Bounds along a uniform stretch of He₄H₂⁸⁺ (regular octahedron)

Two electrons move in the continuum around fixed nuclei: He(1) and He(2) are the poles of a regular octahedron with every edge R, and He(3), H(1), He(4) and H(2) go round its equator. In atomic units Ĥ = h₁ + h₂ + 1/r₁₂ + 38.3639…/R, with h = −∇²/2 − 2/r_He(1) − 2/r_He(2) − 2/r_He(3) − 1/r_H(1) − 2/r_He(4) − 1/r_H(2), and the last term of Ĥ is the Coulomb energy among the centres. A third electron is also added, with its own h and repulsions. The point group is D4h, with He(1) at (0, −0.71, 0)R and H(1) at (0, 0, 0.71)R and the others placed by symmetry. Enclose the lowest singlet, triplet, doublet and quartet at R = 0.8, 1.25 and 2.5, and the two-electron levels between those sizes.

Bounds are rounded outwards (lower ones down, upper ones up), with a²L rounded down and the tangents' coefficients up. Gaps come from the printed numbers.

Certified lower bounds on the lowest few levels of h are:

R | 1a₁g | 1eu | 1b₁g | 1a₂u
0.8 | −12.990 | −9.345 | −6.243 | −8.175
1.25 | −9.213 | −7.511 | −6.067 | −6.435
2.5 | −5.309 | −5.007 | −4.796 | −4.034

The electrons' repulsion is positive, so filling those levels gives a lower bound, called bare. Bazley's bound restores part of the repulsion, by the Cauchy–Schwarz inequality 1/r₁₂ ≥ (Q r₁₂ Q)⁻¹ on a set Q of orbital pairs. Correlated Gaussians give the upper bound. If that lies below Bazley's bound ρ on the next level of the same symmetry (or a later one, if several are treated together), their residual, weighted by the inverse kinetic energy, gives a third lower bound (Temple and Lehmann). The lowest singlet has no node and so is totally symmetric, while for other spins the lower bounds are taken over every symmetry and Gaussians are tried in the likeliest. The leading configurations' weights are uncertified. These first tables omit the Coulomb energy among the centres, and give in brackets the gap to the upper bound as a share of the trial function's mean electron repulsion W.

R | lowest singlet found | W | bare | Bazley | ρ | best enclosure
0.8 | ¹A₁g (1a₁g)² 99% | 1.464 | −25.980 | −24.531 (6.1%) | −18.021 | [−24.4423761, −24.4422809] (0.0065%)
1.25 | ¹A₁g (1a₁g)² 98% | 0.998 | −18.426 | −17.407 (4.6%) | −14.096 | [−17.360956, −17.360703] (0.025%)
2.5 | ¹A₁g (1a₁g)² 90%, (1eu)² 9% | 0.440 | −10.618 | −10.120 (2.3%) | −9.468 | [−10.110316, −10.110062] (0.058%)

R | lowest triplet found | W | bare | Bazley | ρ | best enclosure
0.8 | ³Eu 1a₁g 1eu over 99% | 1.020 | −22.335 | −21.326 (3.2%) | −16.814 | [−21.293450, −21.293332] (0.012%)
1.25 | ³Eu 1a₁g 1eu over 99% | 0.732 | −16.724 | −15.994 (2.5%) | −12.945 | [−15.975507, −15.975375] (0.018%)
2.5 | ³Eu 1a₁g 1eu 98% | 0.369 | −10.316 | −9.938 (1.5%) | −9.439 | [−9.933289, −9.932529] (0.21%)

R | lowest doublet found | W | bare | Bazley | ρ | best enclosure
0.8 | ²Eu | 3.664 | −35.325 | −31.672 (5.3%) | −27.717 | [−31.5007, −31.4785] (0.61%)
1.25 | ²Eu | 2.605 | −25.937 | −23.297 (4.4%) | −20.5 | [−23.2112, −23.1814] (1.1%)
2.5 | ²Eu | 1.265 | −15.625 | −14.247 (2.5%) | −13.817 | [−14.247, −14.215] (2.5%)

R | lowest quartet found | W | bare | Bazley | ρ | best enclosure
0.8 | ⁴A₂g | 3.007 | −31.680 | −28.672 (3.1%) | −24.534 | [−28.5991, −28.5800] (0.64%)
1.25 | ⁴A₂g | 2.198 | −24.235 | −22.029 (2.6%) | −18.794 | [−21.97633, −21.97223] (0.19%)
2.5 | ⁴A₂g | 1.167 | −15.323 | −14.141 (1.3%) | −12.711 | [−14.13506, −14.12582] (0.79%)

R | triplet − singlet with Bazley's bounds | with the best
0.8 | [3.1162809, 3.237668] | [3.1488309, 3.1490441]
1.25 | [1.366703, 1.431625] | [1.385196, 1.385581]
2.5 | [0.172062, 0.187471] | [0.176773, 0.177787]

Scaling lengths by R turns R²Ĥ into a kinetic energy plus R times a fixed potential, so for the total energy R²E is concave. At each size a, adding the centres' unrounded energy gives totals L ≤ E ≤ U. Chords of a²L bound R²E from below, and the trial function, of kinetic energy T, gives the tangent a²T + a(U − T)R from above. U is raised by 0.0001, which covers the rounding of T for R ≥ a/2.

a | singlet [L, U] | T | a²L | tangent | halfway to the next size
0.8 | [23.5125, 23.5128] | 6.3192 | 15.0480 | 4.0443 + 13.7549R | E(1.025) ∈ [17.07, 17.25]
1.25 | [13.3302, 13.3306] | 3.7072 | 20.8284 | 5.7925 + 12.0293R | E(1.875) ∈ [7.61, 8.07]
2.5 | [5.2352, 5.2357] | 2.7476 | 32.7200 | 17.1725 + 6.2203R | —

a | triplet [L, U] | T | a²L | tangent | halfway to the next size
0.8 | [26.6615, 26.6618] | 8.3461 | 17.0633 | 5.3416 + 14.6526R | E(1.025) ∈ [19.06, 19.34]
1.25 | [14.7156, 14.7159] | 5.2005 | 22.9931 | 8.1258 + 11.8943R | E(1.875) ∈ [8.08, 8.66]
2.5 | [5.4122, 5.4132] | 3.3889 | 33.8262 | 21.1807 + 5.0608R | —